Building the Kantorovich potential of six atoms on 11 sites of a simple cubic lattice

A finite lattice model has six atoms, at most one per site. The sites are A (0,0,0), B (1,0,0), C (0,1,0), D (0,0,1), E (1,0,1), F (2,0,1), G (0,1,1), H (1,1,1), J (2,1,1), K (0,0,2), L (1,0,2). The soft-core pair energy 200/(1 + r⁶/64) is rounded to w = 197, 178, 141, 100, 68, 46 at squared distances r² = 1, 2, 3, 4, 5, 6. The mean occupations are ρ = A 0.4, B 0.4, C 0.4, D 0.75, E 0.55, F 0.4, G 0.55, H 0.45, J 0.4, K 0.95, L 0.75. A plan is a mixture of configurations (lists of occupied sites) with these means, and V is the least mean repulsion of any plan. No quantum state with these occupations has less.

The pair energies are
    B   C   D   E   F   G   H   J   K   L
A 197 197 197 178  68 178 141  46 100  68
B     178 178 197 178 141 178 141  68 100
C         178 141  46 197 178  68  68  46
D             197 100 197 178  68 197 178
E                 197 178 197 178 178 197
F                      68 178 197  68 178
G                         197 100 178 141
H                             197 141 178
J                                  46 141
K                                     197

Given any potential u on the sites, call a configuration's repulsion minus its sum of u its net energy. If c is the lowest of the 462 net energies, averaging gives V ≥ c + Σ u_i ρ_i. Start from the Hartree potential Σ_{j≠i} w_ij ρ_j, rounded: u = A 756, B 817, C 694, D 906, E 1008, F 695, G 883, H 966, J 623, K 695, L 800. The lowest is AEFGHL, with c = 2342 − 756 − 1008 − 695 − 883 − 966 − 800 = −2766, so V ≥ −2766 + 4848.5 = 2082.5.

If every lowest configuration has at most k atoms in a set S, but ρ(S) > k, raising u on S by δ gains δ(ρ(S) − k), until a fuller configuration ties. Each step scans many sets for an S with a large gain. It lists the configurations that are lowest, then one that ties with them soonest and its present net energy.
1. S = DEJKL has ρ = 3.4 but gets 2 from AEFGHL. ADEGJL has 4 there, at 2242 − 756 − 906 − 1008 − 883 − 623 − 800 = −2734, so δ = 32/2 = 16. Now u = (756, 817, 694, 922, 1024, 695, 883, 966, 639, 711, 816), c = −2798, V ≥ 2104.9.
2. S = DKL has ρ = 2.45 but gets at most 2 from ADEGJL, ADFGJK, AEFGHL. BCDJKL has 3 there, at 1852 − 817 − 694 − 922 − 639 − 711 − 816 = −2747, so δ = 51. Now u = (756, 817, 694, 973, 1024, 695, 883, 966, 639, 762, 867), c = −2900, V ≥ 2127.85.
3. S = DEK has ρ = 2.25 but gets 2 from ADEGJL, ADFGJK, BCDJKL. ADEHJK has 3 there, at 2239 − 756 − 973 − 1024 − 966 − 639 − 762 = −2881, so δ = 19. Now u = (756, 817, 694, 992, 1043, 695, 883, 966, 639, 781, 867), c = −2938, V ≥ 2132.6.
4. S = GKL has ρ = 2.25 but gets at most 2 from ADEGJL, ADEHJK, ADFGJK, BCDJKL, CDEJKL. BDGJKL has 3 there, at 2071 − 817 − 992 − 883 − 639 − 781 − 867 = −2908, so δ = 30. Now u = (756, 817, 694, 992, 1043, 695, 913, 966, 639, 811, 897), c = −2998, V ≥ 2140.1.
5. S = FHKL has ρ = 2.55 but gets at most 2 from ADEGJL, ADFGJK, BCDJKL, BDGJKL, CDEJKL. ADHJKL has 3 there, at 2073 − 756 − 992 − 966 − 639 − 811 − 897 = −2988, so δ = 10. Now u = (756, 817, 694, 992, 1043, 705, 913, 976, 639, 821, 907), c = −3018, V ≥ 2145.6.
6. S = CDGHK has ρ = 3.1 but gets 3 from ADFGJK, ADHJKL, BCDJKL, BDGJKL, CDEJKL. DEFGHK has 4 there, at 2449 − 992 − 1043 − 705 − 913 − 976 − 821 = −3001, so δ = 17. Now u = (756, 817, 711, 1009, 1043, 705, 930, 993, 639, 838, 907), c = −3069, V ≥ 2147.3.
7. S = ABDEFKL has ρ = 4.2 but gets 4 from ADFGJK, ADHJKL, BCDJKL, BDGJKL, CDEJKL, DEFGHK. BDEHKL has 5 there, at 2559 − 817 − 1009 − 1043 − 993 − 838 − 907 = −3048, so δ = 21. Now u = (777, 838, 711, 1030, 1064, 726, 930, 993, 639, 859, 928), c = −3153, V ≥ 2151.5.
8. S = AEGKL has ρ = 3.2 but gets at most 3 from ADFGJK, ADHJKL, BCDJKL, BDEHKL, BDGJKL, CDEJKL, DEFGHK. BEGHKL has 4 there, at 2466 − 838 − 1064 − 930 − 993 − 859 − 928 = −3146, so δ = 7. Now u = (784, 838, 711, 1030, 1071, 726, 937, 993, 639, 866, 935), c = −3174, V ≥ 2152.9.
9. S = ABC has ρ = 1.2 but gets at most 1 from ADFGJK, ADHJKL, BDEHKL, BDGJKL, BEGHKL, CDEJKL, DEFGHK. ABEHKL has 2 there, at 2315 − 784 − 838 − 1071 − 993 − 866 − 935 = −3172, so δ = 2. Now u = (786, 840, 713, 1030, 1071, 726, 937, 993, 639, 866, 935), c = −3176, V ≥ 2153.3.
10. S = CDGH has ρ = 2.15 but gets at most 2 from ABEHKL, ADFGJK, ADHJKL, BCEHKL, BDEHKL, BDGJKL, BEGHKL, CDEJKL. BDEGHL has 3 there, at 2632 − 840 − 1030 − 1071 − 937 − 993 − 935 = −3174, so δ = 2. Now u = (786, 840, 715, 1032, 1071, 726, 939, 995, 639, 866, 935), c = −3180, V ≥ 2153.6.
11. S = ABCDFGHKL has ρ = 5.05 but gets at most 5 from ADFGJK, ADHJKL, BCEHKL, BDEGHL, BDEHKL, BDGJKL, BEGHKL, CDEJKL, DEFGHK. CDFGKL has 6 there, at 2037 − 715 − 1032 − 726 − 939 − 866 − 935 = −3176, so δ = 4. Now u = (790, 844, 719, 1036, 1071, 730, 943, 999, 639, 870, 939), c = −3200, V ≥ 2153.8.
12. S = ACDE has ρ = 2.1 but gets at most 2 from ADFGJK, ADHJKL, BCEHKL, BDEGHL, BDEHKL, BDGJKL, BEGHKL, CDFGKL, DEFGHK. CDEFGL has 3 there, at 2239 − 719 − 1036 − 1071 − 730 − 943 − 939 = −3199, so δ = 1. Now u = (791, 844, 720, 1037, 1072, 730, 943, 999, 639, 870, 939), c = −3202, V ≥ 2153.9.
13. S = AEGKL has ρ = 3.2 but gets 3 from ADFGJK, ADHJKL, BCEHKL, BDEGHL, BDEHKL, CDEFGL, CDEFKL, CDFGKL, DEFGHK. BEGHKL has 4 there, at 2466 − 844 − 1072 − 943 − 999 − 870 − 939 = −3201, so δ = 1. Now u = (792, 844, 720, 1037, 1073, 730, 944, 999, 639, 871, 940), c = −3205, V ≥ 2154.1.
14. S = ABCDEGJKL has ρ = 5.15 but gets at most 5 from ADFGJK, ADHJKL, BCEHKL, BDEGHL, BDEHKL, BEGHKL, CDEFGL, CDEFKL, CDFGKL, DEFGHK. ACDJKL has 6 there, at 1795 − 792 − 720 − 1037 − 639 − 871 − 940 = −3204, so δ = 1. Now u = (793, 845, 721, 1038, 1074, 730, 945, 999, 640, 872, 941), c = −3210, V ≥ 2154.25.
15. S = ACDEGHK has ρ = 4.05 but gets at most 4 from ACDJKL, ADFGJK, ADHJKL, BCEHKL, BDEGHL, BDEHKL, BDGJKL, BEGHKL, CDEFGL, CDEFKL, CDFGKL. DEFGHK has 5 there, at 2449 − 1038 − 1074 − 730 − 945 − 999 − 872 = −3209, so δ = 1. Now u = (794, 845, 722, 1039, 1075, 730, 946, 1000, 640, 873, 941), c = −3214, V ≥ 2154.3.

The lowest configurations can now be mixed into ρ, and such a plan attains the bound:
probability | configuration | repulsion | sum of u
0.2 | ACDJKL | 1795 | 5009
0.2 | ADFGJK | 1808 | 5022
0.2 | BEGHKL | 2466 | 5680
0.15 | BDEHKL | 2559 | 5773
0.05 | BCEHKL | 2242 | 5456
0.05 | CDEFGL | 2239 | 5453
0.05 | CDEFKL | 2166 | 5380
0.05 | CDFGKL | 2037 | 5251
0.05 | DEFGHK | 2449 | 5663
Hence V = 0.2·1795 + 0.2·1808 + 0.2·2466 + 0.15·2559 + 0.05·2242 + 0.05·2239 + 0.05·2166 + 0.05·2037 + 0.05·2449 = 2154.3, which is 269.52 below the mean field, Σ_{i<j} w_ij ρ_i ρ_j ≈ 2423.82. Relative to that 269.52, the gap was 27% initially, 5.3% after step 4, 0.52% after step 8, 0.15% after step 12 and 0.019% after step 14.

Since c doesn't depend on ρ, the same u is a tangent bound for every other density:
charge moved | tangent bound | exact | an optimal plan
0.05 from H to L | 2154.3 − 0.05·59 = 2151.35 | 2151.35 | 0.25 BEGHKL + 0.2 ACDJKL + 0.2 ADFGJK + 0.15 BDEHKL + 0.1 CDEFKL + 0.05 CDEFGL + 0.05 CDFGKL
0.3 from L to H | 2154.3 + 0.3·59 = 2172 | 2183 | 0.25 BCEHKL + 0.2 DEFGHK + 0.15 ACDJKL + 0.1 ADFGHK + 0.1 ADFGJK + 0.1 BDGHJK + 0.05 ADEHJK + 0.05 BDEGHL
0.45 from K to J | 2154.3 − 0.45·233 = 2049.45 | 2097 | 0.2 BDEGJL + 0.2 CDFGJK + 0.15 ACFJKL + 0.15 ADEHJL + 0.1 BDEGHL + 0.05 ABHJKL + 0.05 ADFHJK + 0.05 BCEHKL + 0.05 DEGHJL
0.55 from E to J | 2154.3 − 0.55·435 = 1915.05 | 1947.4 | 0.25 CDFGJK + 0.2 ADHJKL + 0.2 BDGJKL + 0.15 ABHJKL + 0.05 ACFHKL + 0.05 BGHJKL + 0.05 CDFGJL + 0.05 CDFJKL